Barta bounds for the 5fσ level of AlHe¹⁴⁺ at R = 0.6

An electron in ℝ³ has H = −½Δ − 13/r_A − 2/r_B in atomic units, with A and B fixed 0.6 apart. With ξ = (r_A+r_B)/0.6 and η = (r_B−r_A)/0.6, 5fσ is f(ξ)g(η), where f has one node and g has 3 nodes. We enclose its energy E without any integral.

Bounds are rounded outwards (lower ones down, upper ones up). Gaps come from the printed bounds.

For E = −(50/9)p², 2r_Ar_B(H−E) acts on fg as the sum of
X = −(ξ²−1)∂² − 2ξ∂ + p²(ξ²−1) − 9ξ and Y = −(1−η²)∂² + 2η∂ + p²(1−η²) − 6.6η.
X's second eigenvalue α and Y's fourth β grow with p and cancel at 5fσ, so α + β ≥ 0 at some p proves E ≥ −(50/9)p². Barta's inequality, applied between the nodes, keeps them within the ranges of Xf/f and Yg/g for trial functions with the right numbers of nodes. These ratios have poles unless Xf and Yg vanish at the nodes.

From below, take p = 0.93, t = (ξ−1)/(ξ+1) in [0,1), and f = (ξ+1)^(3.839) e^(−0.93ξ)h(t). Then Xf/f has the term (1.86×4.839 − 9)ξ ≥ 0.00054, and the rest is −10.980 − 14.738t − [t(1−t)²h″ + (1 + 1.958t − 6.678t²)h′]/h. Put h = (t−0.6065)exp(∫v dt) with v ≈ 1.432, which makes Xf vanish at 0.6065. That makes the rest
−10.763 − 8.923t + 10.798t² − 2.050t³,
whose turning and end values are −10.763 at t = 0, −12.784 at 0.48 and −10.938 at 1. Adding the ξ term's 0.00054, α ≥ −12.79.
Put g = (η+0.619)(η−0.262)(η−0.856)exp(∫v dη) with v ≈ 0.824 + 0.022η − 0.002η², which makes Yg vanish at −0.619, 0.262 and 0.856. Then Yg/g = 0.865 − 6.6η − 0.865η² − (1−η²)(0.701 + 0.032η − 0.003η² − 0.0001η³ + (5×10⁻⁶)η⁴) + 2η(0.824 + 0.022η − 0.002η²) − (−12.743 − 4.975η − 0.130η² + 0.014η³), the last bracket coming from differentiating the factor (η+0.619)(η−0.262)(η−0.856). That is
12.906 − 0.009η + 0.014η² + 0.014η³ − 0.003η⁴ − 0.0001η⁵ + (5×10⁻⁶)η⁶,
whose turning and end values are 12.912 at η = −1, 12.914 at −0.78, 12.905 at 0.23 and 12.922 at 1. So β ≥ 12.90, α + β ≥ 0.11, and E ≥ −(50/9)(0.93)² ≥ −4.81. Here and below, coefficients are shown rounded, but each step and value uses the exact ones.

From above, take p = 0.7, and f = (ξ+1)^(5.42) e^(−0.7ξ)h(t). Then Xf/f has the term (1.4×6.42 − 9)ξ ≤ −0.012, and the rest is −13.008 − 29.376t − [t(1−t)²h″ + (1 + 6.04t − 9.84t²)h′]/h. Put h = (t−0.786)exp(∫v dt) with v ≈ 4.607, which makes Xf vanish at 0.786. That makes the rest
−16.343 − 57.403t + 78.571t² − 21.226t³,
whose turning and end values are −16.343 at t = 0, −28.199 at 0.45 and −16.400 at 1. Adding the ξ term's −0.012, α ≤ −16.35.
Put g = (η+0.61)(η−0.26)(η−0.85)exp(∫v dη) with v ≈ 0.857 − 0.091η − 0.134η², which makes Yg vanish at −0.61, 0.26 and 0.85. Then Yg/g = 0.49 − 6.6η − 0.49η² − (1−η²)(0.643 − 0.423η − 0.221η² + 0.024η³ + 0.018η⁴) + 2η(0.857 − 0.091η − 0.134η²) − (−13.217 − 5.542η + 0.680η² + 0.801η³)
= 13.063 + 1.079η − 0.488η² − 1.515η³ − 0.238η⁴ + 0.024η⁵ + 0.018η⁶,
whose turning and end values are 12.768 at η = −1, 12.528 at −0.67, 13.315 at 0.38 and 11.943 at 1. So β ≤ 13.32, α + β ≤ −3.03, and E ≤ −(50/9)(0.7)² ≤ −2.72.

At p = 0.93, α's floor −12.79 becomes −13.00 with the node 0.6065 at 0.5965 and −12.94 with the node 0.6065 at 0.6165. At p = 0.93, β's floor 12.90 becomes 11.53 with the node −0.619 at −0.669, 11.11 with the node −0.619 at −0.569, 10.83 with the node 0.262 at 0.212, 10.41 with the node 0.262 at 0.312, 5.81 with the node 0.856 at 0.806 and 5.76 with the node 0.856 at 0.906. Without (ξ+1)^(3.839), Xf/f would fall like −7.14ξ and give no bound.

Tuning p, the nodes and the polynomials in the two exponents, of the listed degrees in t and η, gives these bounds on E. It starts from a fit to the finite-difference results below. The slack is how far the floors lie under α and β at the true p.
degrees | lower | upper | gap/(−E) | slack under α, β | time
1, 3 | −4.77 | −3.76 | 22% | 0.4, 0.0005 | 0.3 s
1, 4 | −4.77 | −3.76 | 22% | 0.4, 3×10⁻⁵ | 0.4 s
2, 5 | −4.69 | −4.50 | 4.1% | 0.1, 2×10⁻⁶ | 0.3 s
2, 6 | −4.69 | −4.50 | 4.1% | 0.1, <10⁻⁶ | 0.3 s
3, 7 | −4.646 | −4.588 | 1.3% | 0.03, <10⁻⁶ | 0.2 s
4, 9 | −4.641 | −4.629 | 0.26% | 0.02, <10⁻⁶ | 0.2 s
5, 11 | −4.6369 | −4.6328 | 0.088% | 0.003, <10⁻⁶ | 0.6 s

Finite differences, uncertified, give E ≈ −4.63595 and α = −β ≈ −12.90, with f vanishing at t ≈ 0.618 and g vanishing at η ≈ −0.619, 0.262 and 0.856.